A trapped atom with Weyl spin–orbit coupling

A spin-½ particle in three continuum dimensions has H = ½p² + ½r² + σ·p, with Pauli matrices σ and ħ = m = 1. Enclose E, the third level of total angular momentum J = 3/2.

Bounds, including intermediate ones, are rounded outwards (lower ones down, upper ones up). Relative gaps and percentages come from the printed numbers.

The oscillator states (n, ℓ) in this sector have ℓ = 1 or 2, and energy 2n + ℓ + 3/2. The term in σ·p joins (n, 1) to (n, 2), with the squared element (n + 5/2), and (n, 2) to (n + 1, 1), with (n + 1). The sector is a chain with energies aᵢ and bonds bᵢ from i to i + 1:
i | n, ℓ | aᵢ | bᵢ²
0 | 0, 1 | 2.5 | 2.5
1 | 0, 2 | 3.5 | 1
2 | 1, 1 | 4.5 | 3.5
3 | 1, 2 | 5.5 | 2
4 | 2, 1 | 6.5 | 4.5
5 | 2, 2 | 7.5 | 3
6 | 3, 1 | 8.5 | 5.5
7 | 3, 2 | 9.5 | 4
8 | 4, 1 | 10.5 | 6.5
9 | 4, 2 | 11.5 | 5
10 | 5, 1 | 12.5 | 7.5
11 | 5, 2 | 13.5 | 6
12 | 6, 1 | 14.5 | 8.5
13 | 6, 2 | 15.5 | 7

Cutting the chain gives upper bounds. For lower bounds, Cauchy–Schwarz trades each bond b of the tail for shifts −w and −b²/w of its two sites. If the tail then stays above ε, there are at most as many levels below ε as negative pivots dᵢ = aᵢ − ε − bᵢ²/dᵢ₊₁.

Keep 6 sites, with w alternating between 1.02 and 1.3 from b₅ on. Site 6 becomes 8.5 − 1.3 − 3/1.02 ≥ 4.25, and site 7 becomes 9.5 − 1.02 − 5.5/1.3 ≥ 4.24. Every two sites these rise by 1.0 and 1.2. At ε = 4.17:
  d₅ = 3.33 − 1.02 ≈ 2.31
  d₄ = 2.33 − 4.5/2.31 ≈ 0.38195
  d₃ = 1.33 − 2/0.38195 ≈ −3.906
  d₂ = 0.33 + 3.5/3.906 ≈ 1.226
  d₁ = −0.67 − 1/1.226 ≈ −1.4857
  d₀ = −1.67 + 2.5/1.4857 ≈ 0.013
With two negative pivots, E ≥ 4.17. The plain cut at ε = 4.37 has
  d₅ = 3.13
  d₄ = 2.13 − 4.5/3.13 ≈ 0.6923
  d₃ = 1.13 − 2/0.6923 ≈ −1.75892
  d₂ = 0.13 + 3.5/1.75892 ≈ 2.11986
  d₁ = −0.87 − 1/2.11986 ≈ −1.34173
  d₀ = −1.87 + 2.5/1.34173 ≈ −0.0067
With three negative pivots, E ≤ 4.37.

Keep 12 sites, with w alternating between 0.64 and 0.8 from b₁₁ on. Site 12 becomes 14.5 − 0.8 − 6/0.64 ≥ 4.3250000, and site 13 becomes 15.5 − 0.64 − 8.5/0.8 ≥ 4.2350000. Every two sites these rise by 0.44 and 0.75. At ε = 4.1862861:
  d₁₁ = 9.3137139 − 0.64 ≈ 8.6737139
  d₁₀ = 8.3137139 − 7.5/8.6737139 ≈ 7.449032394
  d₉ = 7.3137139 − 5/7.449032394 ≈ 6.6424857813
  d₈ = 6.3137139 − 6.5/6.6424857813 ≈ 5.3351645716
  d₇ = 5.3137139 − 4/5.3351645716 ≈ 4.5639713295
  d₆ = 4.3137139 − 5.5/4.5639713295 ≈ 3.1086230695
  d₅ = 3.3137139 − 3/3.1086230695 ≈ 2.3486564025
  d₄ = 2.3137139 − 4.5/2.3486564025 ≈ 0.3977248285
  d₃ = 1.3137139 − 2/0.3977248285 ≈ −3.71488843
  d₂ = 0.3137139 + 3.5/3.71488843 ≈ 1.25586871
  d₁ = −0.6862861 − 1/1.25586871 ≈ −1.48254768
  d₀ = −1.6862861 + 2.5/1.48254768 ≈ 0.00000031
With two negative pivots, E ≥ 4.1862861. The plain cut at ε = 4.1862883 has
  d₁₁ = 9.3137117
  d₁₀ = 8.3137117 − 7.5/9.3137117 ≈ 7.50844735
  d₉ = 7.3137117 − 5/7.50844735 ≈ 6.6477950641
  d₈ = 6.3137117 − 6.5/6.6477950641 ≈ 5.33594389318
  d₇ = 5.3137117 − 4/5.33594389318 ≈ 4.56407863037
  d₆ = 4.3137117 − 5.5/4.56407863037 ≈ 3.10864920099
  d₅ = 3.3137117 − 3/3.10864920099 ≈ 2.34866231487
  d₄ = 2.3137117 − 4.5/2.34866231487 ≈ 0.397727451643
  d₃ = 1.3137117 − 2/0.397727451643 ≈ −3.714857466
  d₂ = 0.3137117 + 3.5/3.714857466 ≈ 1.255874362
  d₁ = −0.6862883 − 1/1.255874362 ≈ −1.482546294
  d₀ = −1.6862883 + 2.5/1.482546294 ≈ −0.00000032
With three negative pivots, E ≤ 4.1862883.

In exact arithmetic, with gaps relative to the oscillator energy 1:
sites | first w | lower | upper | relative gap | seconds
3 | 2.3 | 2.6 | 5.5 | 2.9 | 0.03
4 | 1.7 | 3.4 | 4.8 | 1.4 | 0.03
5 | 2.2 | 4.05 | 4.63 | 0.58 | 0.04
6 | 1.02 | 4.17 | 4.37 | 0.20 | 0.04
8 | 0.76 | 4.186 | 4.199 | 0.013 | 0.04
10 | 0.68 | 4.18628 | 4.18653 | 2.5e-4 | 0.04
12 | 0.64 | 4.1862861 | 4.1862883 | 2.2e-6 | 0.04
15 | 0.75 | 4.18628617351 | 4.18628617417 | 6.6e-10 | 0.04

The eigenstate's weights on sites 0 to 11 are about 0.1249, 0.1421, 0.0901, 0.0228, 0.2888, 0.2356, 0.0732, 0.0193, 0.0027, 4.0e-4, 3.6e-5 and 3.6e-6 (uncertified). Second-order perturbation theory from site 2 gives 4.5 + 1/1 − 3.5/1 ≈ 2.000, which is below the best lower bound by 219% of 1.

The lowest level at four values of J:
J | without σ·p | lower | upper
1/2 | 1.5 | 0.52313 | 0.52314
3/2 | 2.5 | 1.18471 | 1.18472
5/2 | 3.5 | 1.90621 | 1.90623
7/2 | 4.5 | 2.66368 | 2.66369
Of these, J = 1/2 is the lowest.